A sum of squares for spinless fermions on a graph of five sites and five bonds

The c are fermion operators, and n = c†c. There are N particles. Enclose the lowest eigenvalue E₀ of
  (a) H = 3n₁n₂ + 3n₂n₃ + 3n₂n₄ + 3n₂n₅ + 3n₄n₅ − (c†₁c₂ + c†₂c₃ + c†₂c₄ + c†₂c₅ + c†₄c₅ + h.c.); N = 3
  (b) H = −2n₁n₂ − 2n₂n₃ − 2n₂n₄ − 2n₂n₅ + n₄n₅ + (2c†₁c₂ + 2c†₂c₃ − 3c†₂c₄ − 3c†₂c₅ − c†₄c₅ + h.c.); N = 2

Bounds are rounded outwards (lower ones down, upper ones up). Unless stated otherwise, percentages come from the rounded numbers as printed.

(a) The aim is to write the energy as a constant plus squares A†A, whose means cannot be negative. H is unchanged by complex conjugation and the site permutations (1 3) and (4 5). Average the ground state over the group that these generate, and write ≃ between operators that then have equal means. Then H ≃ −4c†₁c₂ − 4c†₂c₄ − 2c†₄c₅ + 6n₁n₂ + 6n₂n₄ + 3n₄n₅. Take
  A₁ = 12c†₁ + c†₄ − 12n₂c†₁
    A₁†A₁ = 145 − 144n₁ − 144n₂ − n₄ + 144n₁n₂ − (12c†₁c₄ − 12n₂c†₁c₄ + h.c.) ≃ 145 − 144n₁ − 144n₂ − n₄ − 24c†₁c₄ + 144n₁n₂ + 24n₂c†₁c₄
  A₂ = c†₂ + 7c†₄ + 13c†₅ − 7n₂c†₄ − 7n₂c†₅ − n₄c†₂ − 6n₄c†₅
    A₂†A₂ = 219 − 183n₂ − 170n₄ − 169n₅ + 134n₂n₄ + 133n₂n₅ + 120n₄n₅ − 84n₂n₄n₅ − (6c†₂c₅ + 49c†₄c₅ − 49n₂c†₄c₅ − 6n₄c†₂c₅ + h.c.) ≃ 219 − 183n₂ − 339n₄ − 12c†₂c₄ − 98c†₄c₅ + 267n₂n₄ + 120n₄n₅ + 98n₂c†₄c₅ + 12n₄c†₂c₅ − 84n₂n₄n₅
  A₃ = 7n₂ − 2c†₂c₁ − c†₂c₄ − c†₂c₅ + c†₃c₂ − c†₄c₅ (a G condition, as squares of one-body operators are called)
    A₃†A₃ = 4n₁ + 50n₂ + n₄ + 2n₅ − 4n₁n₂ − n₂n₃ − n₂n₄ − n₂n₅ − n₄n₅ − (14c†₁c₂ − 2c†₁c₄ − 2c†₁c₅ + 7c†₂c₄ + 7c†₂c₅ − c†₄c₅ + 2n₂c†₁c₄ + 2n₂c†₁c₅ + 8n₂c†₄c₅ + n₅c†₂c₄ − 2c†₁c†₄c₅c₂ + c†₂c†₄c₅c₃ + h.c.) ≃ 4n₁ + 50n₂ + 3n₄ − 28c†₁c₂ + 8c†₁c₄ − 28c†₂c₄ + 2c†₄c₅ − 5n₁n₂ − 2n₂n₄ − n₄n₅ − 8n₂c†₁c₄ − 16n₂c†₄c₅ − 2n₄c†₂c₅ + 2c†₁c†₄c₅c₂
  (Σn − 3) ≃ −3 + 2n₁ + n₂ + 2n₄, whose mean is 0
Let W = 4A₁†A₁ + 2A₂†A₂ + 12A₃†A₃ + 323(Σn − 3), and compare it with the energy term by term:
operator | coefficient in W | in 90H
c†₁c₂ | 12·(−28) = −336 | −360
c†₂c₄ | 2·(−12) + 12·(−28) = −360 | −360
c†₄c₅ | 2·(−98) + 12·2 = −172 | −180
n₁n₂ | 4·144 + 12·(−5) = 516 | 540
n₂n₄ | 2·267 + 12·(−2) = 510 | 540
n₄n₅ | 2·120 + 12·(−1) = 228 | 270
n₄ | 4·(−1) + 2·(−339) + 12·3 + 323·2 = 0 | 0
c†₁c₄ | 4·(−24) + 12·8 = 0 | 0
n₂c†₁c₄ | 4·24 + 12·(−8) = 0 | 0
n₁ | 4·(−144) + 12·4 + 323·2 = 118 | 0
n₂ | 4·(−144) + 2·(−183) + 12·50 + 323 = −19 | 0
n₄c†₂c₅ | 2·12 + 12·(−2) = 0 | 0
n₂c†₄c₅ | 2·98 + 12·(−16) = 4 | 0
n₂n₄n₅ | 2·(−84) = −168 | 0
c†₁c†₄c₅c₂ | 12·2 = 24 | 0
1 | 4·145 + 2·219 + 323·(−3) = 49 | 0
So 90H ≃ W − 49 − 118n₁ + 19n₂ − 24c†₁c₂ − 8c†₄c₅ + 24n₁n₂ + 30n₂n₄ + 42n₄n₅ − 4n₂c†₄c₅ − 24c†₁c†₄c₅c₂ + 168n₂n₄n₅. As ⟨W⟩ ≥ 0 and products of n's have means in [0, 1] and the other terms in [−½, ½], E₀ ≥ (−49 − 118 − 12 − 4 − 2 − 12)/90 = −197/90 ≥ −2.1889.

For an upper bound, take the state (unnormalized; a ket lists its sites' occupations, and its own creation operators stand in the order of those sites):
  2|11100⟩ − |11010⟩ − |11001⟩ − 7|10110⟩ − 7|10101⟩ − |01110⟩ − |01101⟩ on sites 1, 2, 3, 4 and 5, with ⟨c†₁c₂⟩ = ⟨c†₂c₃⟩ = ⟨c†₂c₄⟩ = ⟨c†₂c₅⟩ = 7/53, ⟨c†₄c₅⟩ = 51/106, ⟨n₁n₂⟩ = ⟨n₂n₃⟩ = 3/53, ⟨n₂n₄⟩ = ⟨n₂n₅⟩ = 1/53, ⟨n₄n₅⟩ = 0
This gives −8·(7/53) − 2·(51/106) = −107/53 from the hopping and 6·(3/53) + 6·(1/53) = 24/53 from the interaction. So ⟨H⟩ = −83/53 ≤ −1.5660.

Hence −2.1889 ≤ E₀ ≤ −1.5660, a gap of 31% of the energy that the trial state gains by hopping (2.019). Numerically (uncertified) E₀ ≈ −1.5687, so the lower bound has over 99% of the slack. Of the unrounded lower bound's slack in the ground state, in shares rounded to add up, the squares in turn hold 4%, under 1%, 48%, and the leftover terms 48%.

(b) Average as before. Then H ≃ 8c†₁c₂ − 12c†₂c₄ − 2c†₄c₅ − 4n₁n₂ − 4n₂n₄ + n₄n₅. Take
  A₁ = c₄ − c₅ − n₂c₄ + n₂c₅
    A₁†A₁ = n₄ + n₅ − n₂n₄ − n₂n₅ − (c†₄c₅ − n₂c†₄c₅ + h.c.) ≃ 2n₄ − 2c†₄c₅ − 2n₂n₄ + 2n₂c†₄c₅
  A₂ = 2c₁ + 6c₂ + 3c₃ − 7c₄ − 3n₃c₂ + 2n₅c₄
    A₂†A₂ = 4n₁ + 36n₂ + 9n₃ + 49n₄ − 27n₂n₃ − 24n₄n₅ + (12c†₁c₂ + 6c†₁c₃ − 14c†₁c₄ + 18c†₂c₃ − 42c†₂c₄ − 21c†₃c₄ − 6n₃c†₁c₂ + 21n₃c†₂c₄ + 4n₅c†₁c₄ + 12n₅c†₂c₄ + 6n₅c†₃c₄ − 6n₃n₅c†₂c₄ + h.c.) ≃ 13n₁ + 36n₂ + 49n₄ + 60c†₁c₂ + 12c†₁c₃ − 70c†₁c₄ − 84c†₂c₄ − 27n₁n₂ − 24n₄n₅ − 12n₁c†₂c₃ + 42n₁c†₂c₄ + 20n₄c†₁c₅ + 24n₄c†₂c₅ − 12n₁n₄c†₂c₅
  A₃ = 2c†₁ − 6c†₂ + 3c†₃ − 2c†₄ − 5c†₅ − 3n₃c†₂ + 2n₄c†₅
    A₃†A₃ = 78 − 4n₁ − 36n₂ + 36n₃ − 20n₄ − 25n₅ − 45n₂n₃ + 16n₄n₅ + (12c†₁c₂ − 6c†₁c₃ + 4c†₁c₄ + 10c†₁c₅ + 27c†₂c₃ − 12c†₂c₄ − 30c†₂c₅ + 6c†₃c₄ + 15c†₃c₅ − 6c†₄c₅ + 6n₃c†₁c₂ − 6n₃c†₂c₄ − 15n₃c†₂c₅ − 4n₄c†₁c₅ + 12n₄c†₂c₅ − 6n₄c†₃c₅ + 6n₃n₄c†₂c₅ + h.c.) ≃ 78 + 32n₁ − 36n₂ − 45n₄ + 78c†₁c₂ − 12c†₁c₃ + 70c†₁c₄ − 84c†₂c₄ − 12c†₄c₅ − 45n₁n₂ + 16n₄n₅ + 12n₁c†₂c₃ − 42n₁c†₂c₄ − 20n₄c†₁c₅ + 24n₄c†₂c₅ + 12n₁n₄c†₂c₅
  A₄ = n₂c†₄ + n₂c†₅ + n₄c†₂ + n₅c†₂
    A₄†A₄ = 2n₂ + n₄ + n₅ − 2n₂n₄ − 2n₂n₅ + 2n₄n₅ − 2n₂n₄n₅ − (c†₂c₄ + c†₂c₅ + n₂c†₄c₅ + n₄c†₂c₅ + n₅c†₂c₄ + h.c.) ≃ 2n₂ + 2n₄ − 4c†₂c₄ − 4n₂n₄ + 2n₄n₅ − 2n₂c†₄c₅ − 4n₄c†₂c₅ − 2n₂n₄n₅
  (Σn − 2) ≃ −2 + 2n₁ + n₂ + 2n₄, whose mean is 0
Let W = 12A₁†A₁ + A₂†A₂ + A₃†A₃ + 12A₄†A₄ − 24(Σn − 2):
operator | in W | in 18H
c†₁c₂ | 60 + 78 = 138 | 144
c†₂c₄ | −84 − 84 + 12·(−4) = −216 | −216
c†₄c₅ | 12·(−2) − 12 = −36 | −36
n₁n₂ | −27 − 45 = −72 | −72
n₂n₄ | 12·(−2) + 12·(−4) = −72 | −72
n₄n₅ | −24 + 16 + 12·2 = 16 | 18
n₄ | 12·2 + 49 − 45 + 12·2 − 24·2 = 4 | 0
n₂c†₄c₅ | 12·2 + 12·(−2) = 0 | 0
n₁ | 13 + 32 − 24·2 = −3 | 0
c†₁c₃ | 12 − 12 = 0 | 0
c†₁c₄ | −70 + 70 = 0 | 0
n₁c†₂c₃ | −12 + 12 = 0 | 0
n₄c†₁c₅ | 20 − 20 = 0 | 0
n₂ | 36 − 36 + 12·2 − 24 = 0 | 0
n₄c†₂c₅ | 24 + 24 + 12·(−4) = 0 | 0
n₁c†₂c₄ | 42 − 42 = 0 | 0
n₁n₄c†₂c₅ | −12 + 12 = 0 | 0
n₂n₄n₅ | 12·(−2) = −24 | 0
1 | 78 − 24·(−2) = 126 | 0
So 18H ≃ W − 126 + 3n₁ − 4n₄ + 6c†₁c₂ + 2n₄n₅ + 24n₂n₄n₅. Thus E₀ ≥ (−126 − 4 − 3)/18 = −133/18 ≥ −7.3889.

For an upper bound, take the state:
  5|11000⟩ + 4|10010⟩ + 4|10001⟩ − 5|01100⟩ − 4|01010⟩ − 4|01001⟩ + 4|00110⟩ + 4|00101⟩ on sites 1, 2, 3, 4 and 5, with ⟨c†₁c₂⟩ = ⟨c†₂c₃⟩ = −16/73, ⟨c†₂c₄⟩ = ⟨c†₂c₅⟩ = 20/73, ⟨c†₄c₅⟩ = 24/73, ⟨n₁n₂⟩ = ⟨n₂n₃⟩ = 25/146, ⟨n₂n₄⟩ = ⟨n₂n₅⟩ = 8/73, ⟨n₄n₅⟩ = 0
This gives 8·(−16/73) − 12·(20/73) − 2·(24/73) = −416/73 from the hopping and −4·(25/146) − 4·(8/73) = −82/73 from the interaction. So ⟨H⟩ = −498/73 ≤ −6.8219.

Hence −7.3889 ≤ E₀ ≤ −6.8219, a gap of 9.9% of the energy that the trial state gains by hopping (5.699). Numerically E₀ ≈ −6.8237, so the lower bound has over 99% of the slack. The squares hold 0%, 16%, 27%, 3%, and the leftover terms 54%.